The order of the levels of a one-electron model of Bi²⁺

In the continuum in three dimensions, H = −½∇² + V(r) in atomic units, with V(r) = −(3 + 80/(1 + 4.5(e^(1.4r) − 1)))/r. The parameters are round model values. A level's label starts with its number of radial nodes plus ℓ + 1. In what order do the bound levels come, as 81 spin-½ particles fill them, and how short a proof does each step have?

Bounds are rounded outwards (lower ones down, upper ones up), and each staircase's heights away from the curve that it bounds, sometimes with an extra margin. Gaps between levels come from the printed numbers.

At a fixed energy ε, w = √r times the radial function obeys w″ = Qw in the variable ln r, with Q = (ℓ + ½)² + 2r²(V − ε). By Sturm's theorem its zeros count the sector's levels below ε, and raising Q can only remove zeros. So a staircase above Q can prove that one level is below ε, and a staircase below Q that the next is above. The table lists consecutive levels from a validated integration, leaving out the deepest, with the running number of states. It then gives the gap to the next level, between the middles of their intervals and relative to the lower one's binding energy, a separating ε, and the fewest steps found for the two staircases, with at most 60 each and round radii.

level | E between | states | gap | ε | steps
4d | −18.16 and −18.15 | 46 | 54% | −11 | 12 + 8
4f | −8.428 and −8.427 | 60 | 24% | – | none found
5s | −6.406 and −6.405 | 62 | 22% | – | none found
5p | −5.022 and −5.021 | 68 | 47% | −3.4 | 26 + 30
5d | −2.666 and −2.665 | 78 | 49% | −2 | 32 + 34
6s | −1.363 and −1.362 | 80 | 26% | – | none found
6p | −1.006 and −1.005 | 86 | 47% | −0.7 | 23 + 19
6d | −0.5341 and −0.5340 | 96 | 5.0% | – | none found
7s | −0.5075 and −0.5074 | 98 | 12% | – | none found
5f | −0.4491 and −0.4490 | 112 | – | – | –
In this model the 81 particles leave five places free in 6p.

Two of these pairs of staircases are written out below. On a step of height ±k², let a be k times its length in ln r. Then y = w′/w becomes k(y + k tanh a)/(k + y tanh a) for +k², and k(y − k tan a)/(k + y tan a) for −k². A finite first step starts w at y = k, and the last step adds a zero if it's entered with y < −k. A wall is an infinitely high step, which starts w at zero or ends the count. Each row gives the radius where a step ends, its height (proved in interval arithmetic), a, the new y and the zeros so far. The proof itself uses unrounded a and y.

For 4d < −11, Q = 6.25 − 6r + 22r² − 320r/(9e^(1.4r) − 7), and a staircase above Q must give at least two zeros:
r | height | a | y | zeros
0.038 | 6.26 | – | 2.502 | 0
0.059 | 1.18 | 0.4779 | 1.475 | 0
0.077 | −0.83 | 0.2426 | 0.8920 | 0
0.098 | −2.22 | 0.3593 | 0.2713 | 0
0.125 | −3.56 | 0.4591 | −0.6176 | 0
0.18 | −4.9 | 0.8072 | −4.135 | 0
0.44 | −6.69 | 2.312 | −0.4761 | 1
0.53 | −5 | 0.4161 | −1.616 | 1
0.64 | −2.18 | 0.2785 | −2.967 | 1
0.81 | 3.47 | 0.4388 | −6.416 | 1
1.3 | 27.07 | 2.461 | 5.982 | 2
∞ | wall | – | – | 2

For 4f > −11, Q = 12.25 − 6r + 22r² − 320r/(9e^(1.4r) − 7), and a staircase below Q must give no zeros:
r | height | a | y | zeros
0.099 | 2.38 | – | 1.543 | 0
0.135 | 0.68 | 0.2558 | 1.191 | 0
0.17 | −0.45 | 0.1546 | 0.8511 | 0
0.21 | −1.28 | 0.2391 | 0.4862 | 0
0.44 | −1.91 | 1.022 | −1.127 | 0
0.55 | −0.71 | 0.1880 | −1.726 | 0
0.72 | 1.45 | 0.3243 | −2.449 | 0
∞ | 6.28 | – | k ≈ 2.506 | 0

For 6p < −0.7, Q = 2.25 − 6r + 1.4r² − 320r/(9e^(1.4r) − 7), and a staircase above Q must give at least five zeros:
r | height | a | y | zeros
0.0135 | 2.3 | – | 1.517 | 0
0.02 | 0.2 | 0.1758 | 1.003 | 0
0.0255 | −0.7 | 0.2033 | 0.6658 | 0
0.031 | −1.4 | 0.2311 | 0.3421 | 0
0.037 | −2 | 0.2502 | −0.01819 | 0
0.045 | −2.7 | 0.3216 | −0.5678 | 0
0.055 | −3.5 | 0.3754 | −1.482 | 0
0.1 | −4.5 | 1.268 | 6.683 | 1
0.125 | −7.8 | 0.6232 | 1.719 | 1
0.155 | −9.2 | 0.6525 | −0.4177 | 1
0.3 | −10.5 | 2.140 | 3.869 | 2
0.89 | −13.7 | 4.025 | −0.2813 | 3
1.15 | −12.4 | 0.9025 | −5.276 | 3
1.9 | −9 | 1.506 | 1.972 | 4
2.2 | −7.9 | 0.4121 | 0.5692 | 4
2.5 | −6.7 | 0.3309 | −0.2975 | 4
2.8 | −5.5 | 0.2658 | −0.9694 | 4
3.2 | −3.9 | 0.2637 | −1.732 | 4
3.7 | −1.5 | 0.1778 | −2.617 | 4
4.3 | 2 | 0.2125 | −3.790 | 4
5.2 | 8.8 | 0.5638 | −6.548 | 4
7.5 | 36 | 2.197 | 10.72 | 5
∞ | wall | – | – | 5

For 6d > −0.7, Q = 6.25 − 6r + 1.4r² − 320r/(9e^(1.4r) − 7), and a staircase below Q must give at most three zeros:
r | height | a | y | zeros
0.038 | 1.1 | – | 1.049 | 0
0.052 | −0.3 | 0.1718 | 0.7159 | 0
0.066 | −1.5 | 0.2920 | 0.2958 | 0
0.079 | −2.5 | 0.2843 | −0.1576 | 0
0.092 | −3.4 | 0.2809 | −0.7070 | 0
0.11 | −4.5 | 0.3791 | −1.790 | 0
0.135 | −5.7 | 0.4889 | −5.089 | 0
0.26 | −9.2 | 1.988 | 0.3666 | 1
0.32 | −10 | 0.6566 | −1.901 | 1
1.3 | −10.8 | 4.607 | 7.384 | 3
1.6 | −7.8 | 0.5799 | 2.033 | 3
1.9 | −6.4 | 0.4348 | 0.6251 | 3
2.15 | −5.1 | 0.2792 | −0.02056 | 3
2.5 | −4.1 | 0.3054 | −0.6610 | 3
2.85 | −2.8 | 0.2193 | −1.134 | 3
3.3 | −1.4 | 0.1735 | −1.612 | 3
4.1 | 0.5 | 0.1535 | −2.303 | 3
5.7 | 4.7 | 0.7143 | −2.795 | 3
∞ | 17.4 | – | k ≈ 4.171 | 3